Building the Kantorovich potential of six electrons on 6 sites of a diamond lattice

A finite lattice model has six electrons, at most two per site. With coordinates in units of 1/√3, the sites are A (4,1,0), B (1,0,1), C (3,2,1), D (2,1,2), E (0,3,2), F (1,2,3). The Coulomb pair energy 60/r is rounded to w = 60, 37, 31, 24, 21 at squared distances r² = 1, 8/3, 11/3, 19/3, 8. A pair on one site has w = 90. The mean occupations are ρ = A 1.2, B 1.1, C 0.7, D 0.6, E 1.3, F 1.1. A plan is a mixture of configurations (lists of occupied sites) with these means, and V is the least mean repulsion of any plan. No quantum state with these occupations has less.

The pair energies are
   A  B  C  D  E  F
A 90 31 60 37 21 24
B    90 37 60 31 37
C       90 60 31 37
D          90 37 60
E             90 60
F                90

Given any potential u on the sites, call a configuration's repulsion minus its sum of u its net energy. If c is the lowest of the 141 net energies, averaging gives V ≥ c + Σ u_i ρ_i. Start from the Fermi–Amaldi potential, 5/6 of Σ_j w_ij ρ_j, rounded: u = A 217, B 233, C 244, D 267, E 239, F 257. The lowest is ABCDEF, with c = 623 − 217 − 233 − 244 − 267 − 239 − 257 = −834, so V ≥ −834 + 1441.1 = 607.1.

If every lowest configuration has at most k electrons in a set S, but ρ(S) > k, raising u on S by δ gains δ(ρ(S) − k), until a fuller configuration ties. Each step scans many sets for an S with a large gain. It lists the configurations that are lowest, then one that ties with them soonest and its present net energy.
1. S = ABE has ρ = 3.6 but gets 3 from ABCDEF. AABDEF has 4 there, at 601 − 217 − 217 − 233 − 267 − 239 − 257 = −829, so δ = 5. Now u = (222, 238, 244, 267, 244, 257), c = −849, V ≥ 610.1.
2. S = BDEF has ρ = 4.1 but gets 4 from AABDEF, ABCDEF. ABDEEF has 5 there, at 637 − 222 − 238 − 267 − 244 − 244 − 257 = −835, so δ = 14. Now u = (222, 252, 244, 281, 258, 271), c = −905, V ≥ 611.5.
3. S = ACEF has ρ = 4.3 but gets 4 from AABDEF, ABCDEF, ABDEEF. ABCEEF has 5 there, at 602 − 222 − 252 − 244 − 258 − 258 − 271 = −903, so δ = 2. Now u = (224, 252, 246, 281, 260, 273), c = −913, V ≥ 612.1.
4. S = F has ρ = 1.1 but gets 1 from AABDEF, ABCDEF, ABCEEF, ABDEEF. ABCEFF has 2 there, at 617 − 224 − 252 − 246 − 260 − 273 − 273 = −911, so δ = 2. Now u = (224, 252, 246, 281, 260, 275), c = −915, V ≥ 612.3.
5. S = B has ρ = 1.1 but gets 1 from AABDEF, ABCDEF, ABCEEF, ABCEFF, ABDEEF. ABBCEF has 2 there, at 595 − 224 − 252 − 252 − 246 − 260 − 275 = −914, so δ = 1. Now u = (224, 253, 246, 281, 260, 275), c = −916, V ≥ 612.4.

The lowest configurations can now be mixed into ρ, and such a plan attains the bound:
probability | configuration | repulsion | sum of u
0.3 | ABCDEF | 623 | 1539
0.2 | AABDEF | 601 | 1517
0.2 | ABCEEF | 602 | 1518
0.1 | ABBCEF | 595 | 1511
0.1 | ABCEFF | 617 | 1533
0.1 | ABDEEF | 637 | 1553
Hence V = 0.3·623 + 0.2·601 + 0.2·602 + 0.1·595 + 0.1·617 + 0.1·637 = 612.4, which is 251.35 below the mean field, ½Σ_ij w_ij ρ_i ρ_j = 863.75. Relative to that 251.35, the gap was 2.1% initially, 0.92% after step 1, 0.12% after step 3 and 0.040% after step 4.